Handy–Bessis bounds for the potential −4/r + 0.1r⁶ (three dimensions, ℓ = 2)

A particle in three dimensions has H = p² + V(r), with V = −4/r + 0.1r⁶ and ħ = 2m = 1. Its angular momentum is ℓ = 2. Bound the lowest level of this sector, E₀.

Bounds, including derived ones, are rounded outwards (lower ones down, upper ones up). Widths come from the printed numbers.

The reduced radial function u obeys −u″ + Uu = Eu, with U = 6r⁻² − 4r⁻¹ + 0.1r⁶, and vanishes at the origin like r³. The lowest state has no node, so μₜ = ∫rᵗ Gu dr, with G = r³, are the moments of a positive measure. For a test function Gh, (H − E)Gh = GR with
  R = −h″ − 6r⁻¹h′ + (0.1r⁶ − 4r⁻¹ − E)h.
At E = E₀, ∫GRu dr = 0. Taking h = rᵗ gives
  0.1μₜ₊₆ − Eμₜ − 4μₜ₋₁ − t(t + 5)μₜ₋₂ = 0
With μ₀ = 1, in terms of E, μ₁, μ₋₁, μ₂ and μ₃,
  μ₆ = 10E + 40μ₋₁
  μ₇ = 40 + 10Eμ₁ + 60μ₋₁
  μ₈ = 140 + 40μ₁ + 10Eμ₂
  μ₉ = 240μ₁ + 40μ₂ + 10Eμ₃

Their Hankel matrix must be positive, also when weighted by r⁻¹. For instance,
  μ₄μ₆ − μ₅² = 10Eμ₄ + 40μ₄μ₋₁ − μ₅² ≥ 0
  μ₅μ₇ − μ₆² = −100E² + 40μ₅ − 800Eμ₋₁ + 10Eμ₁μ₅ + 60μ₅μ₋₁ − 1600μ₋₁² ≥ 0
Where that fails, some h has R > 0, which the integral above forbids at E₀. At E = 3,
  h = r² − 4.7r + 5.73
  h′ = 2r − 4.7
  h″ = 2
  R = 0.1r⁸ − 0.47r⁷ + 0.573r⁶ − 3r² + 10.1r − 12.39 + 5.28r⁻¹
R is positive for r > 0, with minimum 0.19 at r ≈ 1.03. As h > 0 too, the local energy E + R/h exceeds E, and E₀ > 3 (Barta).
At E = 5.4,
  h = r⁴ − 5.7r³ + 6r² + 15r − 24.8
  h′ = 4r³ − 17.1r² + 12r + 15
  h″ = 12r² − 34.2r + 12
  R = 0.1r¹⁰ − 0.57r⁹ + 0.6r⁸ + 1.5r⁷ − 2.48r⁶ − 5.4r⁴ + 26.78r³ − 45.6r² + 31.8r − 10.08 + 9.2r⁻¹
R is positive for r > 0, with minimum 0.18 at r ≈ 1.72. Here h changes sign at r ≈ 2.22. Kept only where h < 0, so that hR < 0, the test function is a trial state of energy below E, so E₀ < 5.4.
The table has the best bounds found as more moments are used, each with an exactly checked h. Diagonalization guides the search for E. The interval's width is relative to the first excitation energy in this sector, E₁ − E₀ ≈ 8.02.

moments up to | matrix size | E₀ | width | seconds
r⁶ | 4 | none | — | 0.01
r⁸ | 5 | ≥ 3.2 | — | 0.02
r¹⁰ | 6 | [3.9, 5.2] | 0.16 | 0.03
r¹² | 7 | [4.42, 4.63] | 0.026 | 0.04
r¹⁴ | 8 | [4.442, 4.487] | 0.0056 | 0.04
r¹⁶ | 9 | [4.4748, 4.485] | 0.0013 | 0.05
r²⁰ | 11 | [4.47662, 4.47710] | 6.0×10⁻⁵ | 0.09
r²⁴ | 13 | [4.476712, 4.476731] | 2.4×10⁻⁶ | 0.1
r²⁸ | 15 | [4.47671843, 4.47671932] | 1.1×10⁻⁷ | 0.2

With moments up to r¹²: without the matrix weighted by r⁻¹, only E₀ ≥ 4.37 is found. Any positive factor may multiply both the measure and the test function, which changes the recursion. With moments up to r¹², and factors scaled to the diagonalized state's size:

factor | E₀ | width
exp(−r) | [4.36, 4.61] | 0.031
exp(−3r) | [4.38, 4.81] | 0.054
exp(−7r) | [4.13, 6.7] | 0.32
exp(−0.4r²) | [4.40, 4.493] | 0.012
exp(−r²) | [4.438, 4.511] | 0.0091
exp(−2r²) | [3.0, 5.4] | 0.30

With the factor exp(−r²),
  R = −h″ + (4r − 6r⁻¹)h′ + (0.1r⁶ − 4r² + 14 − 4r⁻¹ − E)h
  0.1μₜ₊₆ − 4μₜ₊₂ + [2(2t + 7) − E]μₜ − 4μₜ₋₁ − t(t + 5)μₜ₋₂ = 0
At E = 4.42,
  h = r⁶ − 8.7r⁵ + 29r⁴ − 49.7r³ + 50.3r² − 27.2r + 12.65
  h′ = 6r⁵ − 43.5r⁴ + 116r³ − 149.1r² + 100.6r − 27.2
  h″ = 30r⁴ − 174r³ + 348r² − 298.2r + 100.6
  R = 0.1r¹² − 0.87r¹¹ + 2.9r¹⁰ − 4.97r⁹ + 1.03r⁸ + 32.08r⁷ − 81.155r⁶ − 62.546r⁵ + 509.42r⁴ − 644.726r³ − 11.526r² + 622.224r − 474.213 + 112.6r⁻¹
R is positive for r > 0, with minimum 0.064 at r ≈ 1.27. Also h > 0, so E₀ > 4.42.
At E = 4.6,
  h = r⁴ − 4r³ + 4.6r² − 2.6r − 2.4
  h′ = 4r³ − 12r² + 9.2r − 2.6
  h″ = 12r² − 24r + 9.2
  R = 0.1r¹⁰ − 0.4r⁹ + 0.46r⁸ − 0.26r⁷ − 4.24r⁶ + 16r⁵ + 7r⁴ − 79.2r³ + 69.64r² + 42.76r − 76.56 + 25.2r⁻¹
R is positive for r > 0, with minimum 0.11 at r ≈ 0.756. Here h changes sign at r ≈ 2.80, so E₀ < 4.6.

moments up to | E₀ with this factor | width | seconds
r⁶ | none | — | 0.01
r⁸ | [3.99, 6.2] | 0.28 | 0.02
r¹⁰ | [4.21, 4.56] | 0.044 | 0.03
r¹² | [4.438, 4.511] | 0.0091 | 0.04
r¹⁴ | [4.4740, 4.489] | 0.0019 | 0.04
r¹⁶ | [4.4745, 4.47719] | 3.4×10⁻⁴ | 0.05
r²⁰ | [4.476695, 4.47679] | 1.2×10⁻⁵ | 0.09
r²⁴ | [4.4767179, 4.4767212] | 4.1×10⁻⁷ | 0.1
r²⁸ | [4.47671883, 4.47671894] | 1.4×10⁻⁸ | 0.2

E₀ is concave in the coefficient of r⁶ in V, with slope ⟨r⁶⟩. The same method gives E₀ ≥ 4.3199219 at 0.09 and E₀ ≥ 4.6226022 at 0.11. The chords to E₀ ≤ 4.47671894 at 0.1 put ⟨r⁶⟩ in [14.5, 15.7], and diagonalization gives 15.1.

Perturbation theory about the Coulomb potential −18/r, whose lowest state is r³ exp(−3r), multiplies that state by 1 + h₁ + h₂ + …, with
  h₁ = (176400r − 7700r² − 3850r³ − 1925r⁴ − 924r⁵ − 420r⁶ − 180r⁷)/75600
Its partial sums, of the terms as rounded, compare with the best bounds on E₀ as follows.

order | energy term | sum | (sum − nearer bound)/(E₁ − E₀)
0 and 1 | 347/54 ≈ 6.43 | 6.43 | 0.24
2 | ≈ −7.80 | −1.37 | −0.73
3 | ≈ 303.07 | 301.70 | 37

Let E* be the lowest level for ℓ = 3. With test functions r⁴ exp(−r²) h,
  R = −h″ + (4r − 8r⁻¹)h′ + (0.1r⁶ − 4r² + 18 − 4r⁻¹ − E)h
  0.1μₜ₊₆ − 4μₜ₊₂ + [2(2t + 9) − E]μₜ − 4μₜ₋₁ − t(t + 7)μₜ₋₂ = 0
  μ₆ = −180 + 10E + 40μ₋₁ + 40μ₂
  μ₇ = 40 − 220μ₁ + 10Eμ₁ + 80μ₋₁ + 40μ₃
  μ₈ = 180 + 40μ₁ − 260μ₂ + 10Eμ₂ + 40μ₄
At E = 7.5,
  h = r⁴ − 10r³ + 33r² − 35r + 27
  h′ = 4r³ − 30r² + 66r − 35
  h″ = 12r² − 60r + 66
  R = 0.1r¹⁰ − r⁹ + 3.3r⁸ − 3.5r⁷ − 1.3r⁶ + 40r⁵ − 105.5r⁴ − 89r³ + 498.5r² − 339.5r − 170.5 + 172r⁻¹
R is positive for r > 0, with minimum 0.38 at r ≈ 1.74. Also h > 0, so E* > 7.5.
At E = 8,
  h = r⁴ − 4r³ + 5r² − 3.34r − 2.1
  h′ = 4r³ − 12r² + 10r − 3.34
  h″ = 12r² − 24r + 10
  R = 0.1r¹⁰ − 0.4r⁹ + 0.5r⁸ − 0.334r⁷ − 4.21r⁶ + 16r⁵ + 6r⁴ − 78.64r³ + 70.4r² + 53.24r − 97.64 + 35.12r⁻¹
R is positive for r > 0, with minimum 0.040 at r ≈ 1.49. Here h changes sign at r ≈ 2.72, so E* < 8.
Moments up to r²⁸ put E* in [7.91952529, 7.91952541], and E* − E₀ in [3.44280635, 3.44280658].